Exactly solvable pieces for the SU(3) Heisenberg model on a modulated square lattice, J = (2/3, 1/3, 1)

SU(3) spins, each with three colours, sit on an infinite square lattice with a periodic pattern of couplings. Its 2D cell has five sites (A1 to A4, B), and B(−1,0) is B shifted by (−1,0) cells. Each cell's ten bonds form three symmetry classes:
class 1, J₁ = 2/3: A1–A4, A2–A3 (making dimers)
class 2, J₂ = 1/3: A1–B(−1,0), A2–B, A3–B(0,1), A4–B (making four-arm stars)
class 3, J₃ = 1: A1–A2, A1–A3(−1,0), A2–A4(0,1), A3–A4(1,1) (making squares)
H = Σ J Pᵢⱼ counts each bond once, and Pᵢⱼ swaps two sites' colours. Bound the ground-state energy per site, e.

Decimal bounds are rounded outwards (lower ones down, upper ones up). Gaps and percentages come from the printed numbers.

Let pₖ be the mean of ⟨P⟩ over class k. The classes have 2/5, 4/5 and 4/5 bonds per site, so e = (4/15)p₁ + (4/15)p₂ + (4/5)p₃. An operator inequality on a small piece, averaged over its symmetry copies, constrains p₁, p₂ and p₃ in any state. Minimizing e under such constraints gives a lower bound. A piece's sites are numbered as listed. The sum C of all swaps within a set equals Σ (column − row) over the boxes of its Young diagram, which has at most three rows, and subsets' diagrams combine by the Littlewood–Richardson rule. Diagrams are given by row lengths, in the order of the C terms.

Single bonds allow −1 ≤ p₁, p₂, p₃ ≤ 1, so e ≥ −4/3, with the optimum p = (−1, −1, −1).

Stars.
(a) On the three-arm star {A1, A2, A4, A3(−1,0)}, P₁₂+P₁₃+P₁₄ = C(1…4) − C(2…4) has minimum −2, at [2,1,1] [2,1] (C = −2, 0), and next −1, at [3,1] [3] (C = 2, 3). Its bonds 1–3 (class 1) and 1–2, 1–4 (class 3) give p₁ + 2p₃ ≥ −2, which the last optimum's −3 violates.
(b) The three-arm star {A1, A2, A3(−1,0), B(−1,0)} has the levels of (a). Its bonds 1–4 (class 2) and 1–2, 1–3 (class 3) give p₂ + 2p₃ ≥ −2, which the last optimum's −3 violates.
(c) On the four-arm star {A1, A2, A4, A3(−1,0), B(−1,0)}, P₁₂+P₁₃+P₁₄+P₁₅ = C(1…5) − C(2…5) has minimum −2, at [2,2,1] [2,2] (C = −2, 0) and [3,1,1] [3,1] (C = 0, 2), and next −1, at [4,1] [4] (C = 5, 6). Its bonds 1–3 (class 1), 1–5 (class 2) and 1–2, 1–4 (class 3) give p₁ + p₂ + 2p₃ ≥ −2, which the last optimum's −4 violates.
By (a), (b) and (c), e = (2/15)(p₁ + 2p₃) + (2/15)(p₂ + 2p₃) + (2/15)(p₁ + p₂ + 2p₃) ≥ −4/15 − 4/15 − 4/15 = −4/5, now at p = (0, 0, −1).

Complete multipartite pieces.
(d) On the square {A1, A4(0,1), A2, A3(−1,0)} (opposite corners first), P₁₃+P₁₄+P₂₃+P₂₄ = C(1…4) − C(3,4) − C(1,2) has minimum −2, at [2,1,1] [2] [1,1] (C = −2, 1, −1) and [2,2] [2] [2] (C = 0, 1, 1), up to swapping like groups of sites, and next 0, for example at [2,1,1] [1,1] [1,1] (C = −2, −1, −1). Its four bonds of class 3 give 4p₃ ≥ −2, which the last optimum's −4 violates.
By (c) and (d), e = (4/15)(p₁ + p₂ + 2p₃) + (1/15)(4p₃) ≥ −8/15 − 2/15 = −2/3, now at p = (−1/2, −1/2, −1/2).

Trial states give upper bounds.
A group of n sites, antisymmetrized in n colours, has P = −1 inside. Between groups of n and m sites with s colours in common, ⟨P⟩ = s/(nm).
Colour {A1, A3(−1,0), A4(0,1)} with 1,2,3, {A2, A3, A1(1,0)} with 1,2,3, {A4, A2(0,−1), B(0,−1)} with 1,2,3 and {B} with 1, and repeat by (1,1) and (1,−1). Then p₁ = (−1 + 3 × 1/3)/4 = 0, p₂ = (−1 + 7 × 1/3)/8 = 1/6 and p₃ = (4 × (−1) + 4 × 1/3)/8 = −1/3, so e ≤ −2/9 < −0.2222.
Random colours have e = 4/9, and the trial state gains 2/3 on that.

Each row keeps the pieces above it, except in the last column. Gaps run from the exact fractions above to the −2/9 of the trial state, relative to that gain.
pieces added | inequalities kept for these pieces (the strongest for each left side) | e ≥ | gap | e ≥ from these and single bonds
single bonds | 6 | −1.3334 | 167% | −1.3334
stars | 9 | −0.8000 | 87% | −0.8000
complete multipartite pieces | 2 | −0.6667 | 67% | −0.7334
The last column also rests on:
  p₁ + 2p₂ + p₃ ≥ −2, from equal weights on the square {A1, B, A2, A4} (opposite corners first)
  for complete multipartite pieces, e = (2/15)p₁ + (2/15)(p₁ + 2p₂ + p₃) + (1/6)(4p₃) ≥ −2/15 − 4/15 − 1/3 = −11/15
Of the inequalities kept in all rows together, six aren't printed above, as no bound in the table needs them.

So −0.6667 ≤ e ≤ −0.2222. The trial state leaves slack 3/2 in (c) and 2/3 in (d). Multiplied by 4/15 and 1/15, that is 90% and 10% of the gap of 4/9. With e ≤ −2/9, single bonds and the lettered inequalities force −0.500 ≤ p₃ ≤ 0.389.

Varying J₁ alone also uses:
  4p₂ ≥ −2, from equal weights on the four-arm star {B, A2, A4, A1(1,0), A3(0,−1)}
The bound is then a broken line:
J₁ | optimal p | e ≥
0 to 2/3 | (−1/2, −1/2, −1/2) | −8/15 − (1/5)J₁
2/3 to 2 | (−1, 0, −1/2) | −2/5 − (2/5)J₁